The best shape of cluster for the spinless t–V model on a chain with four-rings and three sites per cell at n = 4/9

Spinless fermions move on an infinite one-dimensional lattice with sites A, B and C in each cell. Each cell's bonds, with the far end's cell offset in brackets, are of three types:
  α: A–B, A–B(1)
  β: A–C
  γ: A–C(1), C–A(1)
Coordination numbers are 5 for A, 2 for B, and 3 for C.

  H = Σ_bonds [−t T_ij + V n_i n_j],

with T_ij = c†_i c_j + h.c. and n_i = c†_i c_i. Here t = 1 and V = 1. There are n = 4/9 fermions per site, or 4/3 per cell, and e is the ground-state energy per site.

Which of these clusters of five sites gives the highest lower bound on e? Sites are named by position, so B1 is site B of cell 1.
  (a) A0 B0 C0 A1 C2
  (b) A0 B0 C0 A1 B2
  (c) C0 A1 B1 C1 C2
  (d) A0 B0 C0 B1 C1
  (e) A0 C0 A1 B1 C2
  (f) A0 B0 C0 A1 C1
  (g) A0 B0 A1 B1 C1
  (h) A0 B0 C0 A1 B1
  (i) A0 C0 A1 B1 C1

Bounds are rounded outwards (lower ones down, upper ones up). Gaps come from the printed numbers.

Averaging a ground state over the lattice's symmetries keeps its energy and gives equivalent terms equal means. So if a cluster operator h has the same total coefficient, for each type of term, as one cell of H − μ Σ n_i, then 3e − (4/3)μ = ⟨h⟩, which is at least the lowest level λ of h over all sectors of particle number. Each bound has its own best μ, and a cluster's means refer to a mixture of the lowest states of h with the right density. A cell has two α bonds, one β bond and two γ bonds, so with the sites numbered as listed, equal weights are:
cluster | bonds | shape | weight of a bond (α, β, γ) | of a site (A, B, C)
(a) | α 12, β 13, γ 34 45 | path | 2, 1, 1 | 1/2, 1, 1/2
(b) | α 12 45, β 13, γ 34 | path | 1, 1, 2 | 1/2, 1/2, 1
(c) | α 23, β 24, γ 12 25 | star | 2, 1, 1 | 1, 1, 1/3
(d) | α 12 14, β 13, γ 15 | star | 1, 1, 2 | 1, 1/2, 1/2
(e) | α 14 34, β 12, γ 23 35 | 4-ring, one dangling site | 1, 1, 1 | 1/2, 1, 1/2
(f) | α 12, β 13 45, γ 15 34 | 4-ring, one dangling site | 2, 1/2, 1 | 1/2, 1, 1/2
(g) | α 12 14 34, β 35, γ 15 | 4-ring, one dangling site | 2/3, 1, 2 | 1/2, 1/2, 1
(h) | α 12 15 45, β 13, γ 34 | 4-ring, one dangling site | 2/3, 1, 2 | 1/2, 1/2, 1
(i) | α 14 34, β 12 35, γ 15 23 | three 4-rings | 1, 1/2, 1 | 1/2, 1, 1/2

Upper bounds come from trial states. Uncorrelated sites, filled at random, have energy 80/243. A Hartree–Fock state with about equal densities on equivalent sites gives e ≤ −0.4326. A matrix-product state of bond dimension 16 gives e ≤ −0.4428. A gap is the distance from a lower bound to −0.4428, relative to the energy 80/243 + 0.4428 ≈ 0.7720 gained over the uncorrelated sites.

Each bound is at its best μ. N lists the particle numbers in one optimal mixture, with uncertified probabilities.
cluster | equal weights | optimized weights | gap | N | seconds
(a) | −1.1296 | −1.1189 | 88% | 2 (0.87), 3 (0.13) | <0.1
(b) | −1.0358 | −0.9910 | 71% | 2 (0.78), 3 (0.22) | <0.1
(c) | −0.7283 | −0.7283 | 37% | 1 (0.63), 4 (0.37) | <0.1
(d) | −0.7143 | −0.7135 | 35% | 1 (0.55), 3 (0.11), 4 (0.34) | <0.1
(e) | −0.7852 | −0.6942 | 33% | 2 (0.80), 3 (0.20) | <0.1
(f) | −1.0340 | −0.8480 | 52% | 1 (0.048), 2 (0.798), 3 (0.129), 4 (0.025) | <0.1
(g) | −0.8282 | −0.7449 | 39% | 1 (0.15), 2 (0.54), 3 (0.31) | <0.1
(h) | −0.9137 | −0.7648 | 42% | 2 (0.86), 3 (0.14) | <0.1
(i) | −0.7022 | −0.7022 | 34% | 2 (0.75), 3 (0.25) | <0.1

Cluster (e) is best after optimization, while with equal weights (i) is best. More bonds do not settle it: (i) has 6, against 5 in (e). Reweighting helps (f) most, by 0.1860.

The weights of (a), at μ = 1.11, round to
  h = −2 T_12 − T_13 − 1.12 T_34 − 0.88 T_45 + 2 n_1 n_2 + n_1 n_3 + 1.04 n_3 n_4 + 0.96 n_4 n_5 − 0.92 n_1 − 0.19 n_4 − 1.11 n_2 − 0.65 n_3 − 0.46 n_5.
With 0, 1, 2, … fermions the lowest levels are about 0.00, −3.25, −4.836, −4.837, −2.26, 1.67. The proved minimum gives e ≥ [−4.8373 + 1.11 × 4/3]/3 = −1.1191. A separate certificate, not shown, has less rounded coefficients, and its own minimum over all particle numbers gives −1.1189.

For (e), at μ = 0.62, h is the sum over rows of the coefficient times the average of the operators.
operators | equal share | mean at equal shares (uncertified) | optimized coefficient, rounded
T_ij on α bonds, total −2:
  T_14 | 1/2 | 0.68 | −0.93
  T_34 | 1/2 | 0.31 | −1.07
T_ij on γ bonds, total −2:
  T_23 | 1/2 | 0.31 | −1.59
  T_35 | 1/2 | 0.83 | −0.41
n_i n_j on α bonds, total 2:
  n_1 n_4 | 1/2 | 0.05 | 0.24
  n_3 n_4 | 1/2 | 0.11 | 1.76
n_i n_j on γ bonds, total 2:
  n_2 n_3 | 1/2 | 0.07 | 0.7
  n_3 n_5 | 1/2 | 0.05 | 1.3
n_i on A, total −0.62:
  n_1 | 1/2 | 0.44 | 0.02
  n_3 | 1/2 | 0.37 | −0.64
n_i on C, total −0.62:
  n_2 | 1/2 | 0.32 | −0.43
  n_5 | 1/2 | 0.65 | −0.19
The terms that leave no choice add −T_12 + n_1 n_2 − 0.62 n_4.
The levels are about 0.00, −2.85, −2.913, −2.911, −1.40, 3.14. The proved minimum gives e ≥ [−2.9130 + 0.62 × 4/3]/3 ≥ −0.6955. A separate certificate with less rounded coefficients gives −0.6942. Equal weights let ⟨T_35⟩ exceed ⟨T_23⟩ by 0.52, and the optimum brings both to about 0.53.

The gap 0.2514 of (e) splits among the terms of H by the difference of their uncertified means:
term | coefficient per site | mean in the bound | in the best trial state | part of the gap
T_ij on α bonds | −2/3 | 0.431 | 0.420 | 0.007
T_ij on β bonds | −1/3 | 0.543 | 0.205 | 0.113
T_ij on γ bonds | −2/3 | 0.525 | 0.387 | 0.092
n_i n_j on α bonds | 2/3 | 0.075 | 0.135 | 0.040
n_i n_j on β bonds | 1/3 | 0.061 | 0.086 | 0.008
n_i n_j on γ bonds | 2/3 | 0.081 | 0.067 | −0.009

Two shapes can share H, each adding its own λ. Pairing (e) with (i) gives −0.6223, with (c) −0.6760, with (d) −0.6830 and with (f) −0.6896, and pairing it with (a), (b), (g) or (h) gains nothing at this precision.

Result: −0.6223 ≤ e ≤ −0.4428, a gap of 23%. The lower bound comes from pairing (e) with (i), by a separate certificate that is not shown. The best mean-field energy found, −0.4326, is too high by 0.0102 to 0.1897.

With V tripled, the optimized bounds become (a) −1.0284, (b) −0.8524, (c) −0.6203, (d) −0.5731, (e) −0.5352, (f) −0.7008, (g) −0.6088, (h) −0.6306 and (i) −0.5276, so now (i) is best.